Glauber dynamics of the Ising antiferromagnet in a field on the star lattice 3.12.12

Every site of the star lattice 3.12.12 (each site has 2 triangle bonds and 1 linking bond) has a spin + or −. A configuration's weight has a factor 2/5 per bond with equal spins and 2 per +. At rate 1 each site is redrawn given the rest. Bound the generator's least nonzero decay rate Δ, for all large periodic systems whose sides are multiples of 6 cells.

All bounds and ranges are rounded outwards (lower limits down, upper ones up). The percentage width comes from the printed bounds.

Dobrushin's bound. A one-site difference between two coupled copies heals at rate 1. It spreads to a neighbour no faster than its influence, the total variation by which it changes that neighbour's law. So Δ ≥ 1 − Σ influence. Throughout, outside neighbours are treated as independent, even if shared or adjacent, which only adds cases. A site's law, as one neighbour (the partner) changes, with one row for each value of its odds:
other neighbours | odds +:− without the partner | P(+) if the partner is +, − | influence
triangle bond:
triangle +, linking + | 8:25 | 16/141, 4/9 | 140/423
triangle +, linking − | 2:1 | 4/9, 5/6 | 7/18
triangle −, linking − | 25:2 | 5/6, 125/129 | 35/258
linking bond:
triangle ++ | 8:25 | 16/141, 4/9 | 140/423
triangle +− | 2:1 | 4/9, 5/6 | 7/18
triangle −− | 25:2 | 5/6, 125/129 | 35/258
Here 1 − (2·7/18 + 1·7/18) is −1/6, so it fails.

Pairs. Minus the generator is a sum H of projectors hₓ = 1 − (conditional average over site x), which commute unless adjacent, so H² ≥ H + Σ{h,h′} over bonds. Also {h,h′} ≥ −c(h + h′), with c the two sites' maximal correlation given the rest. The largest distinct values:
bond | their odds without each other | joint weights | c²
triangle | 2:1, 2:1 | [[4,5], [5,1]] | 21²/(9·6·9·6) = 49/324
linking | 2:1, 2:1 | [[4,5], [5,1]] | 21²/(9·6·9·6) = 49/324
So the largest c on each bond equals the largest influence, and this gains nothing on Dobrushin.

Clusters. A semidefinite program shares the products in H² among the bonds and the connected sets of k sites, so that each set's Σb{h,h′} + Σah is ≥ 0 for every boundary. Then Δ ≥ 1 − Σa, summed over the sets that contain a site.
k | shapes | boundary cases | Δ ≥ (each a constant) | Δ ≥ (each a depends on the neighbours) | unknowns in the latter | seconds
2 | 2 | 12 | fails (≈ −0.17) | fails (≈ −0.050) | 12 | 0.02
3 | 2 | 34 | 0.254 | 0.280 | 42 | 0.08
4 | 3 | 63 | 0.270 | 0.292 | 72 | 0.5
5 | 3 | 114 | 0.290 | 0.299 | 119 | 5
Without the positive products of non-neighbours, k = 5 gives 0.287.

Upper bound. Δ ≤ ⟨H²⟩/⟨H⟩ for any test function. Take Σεₓuₓ, with u = 1, −1 on +, − and ε having phases in multiples of π/3 whose differences have mean cosine −1/2 on triangle bonds and −1 on linking bonds (averaging over the pattern's symmetric images gives every such bond that mean). With dₓ = hₓuₓ, the ratio is 1 + 2Σ_bonds Re(ε*ε′)⟨dd′⟩/Σ_sites |ε|²⟨d²⟩. Each average lies between its extremes over all boundary conditions of a surrounding patch:
patch | ⟨d²⟩ | ⟨dd′⟩ triangle | ⟨dd′⟩ linking | Δ ≤
6 sites (0.01 s) | 0.531 to 0.769 | 0.152 to 0.266 | 0.204 to 0.248 | 0.538
10 sites (0.01 s) | 0.617 to 0.698 | 0.173 to 0.227 | 0.212 to 0.237 | 0.449
14 sites (0.02 s) | 0.646 to 0.69 | 0.189 to 0.221 | 0.217 to 0.234 | 0.412
20 sites (0.5 s) | 0.654 to 0.683 | 0.195 to 0.217 | 0.225 to 0.232 | 0.386
Per cell, the last is 1 + (−6·0.195 − 6·0.225)/(6·0.683). So 0.299 ≤ Δ ≤ 0.386, a width of 23% of the upper bound.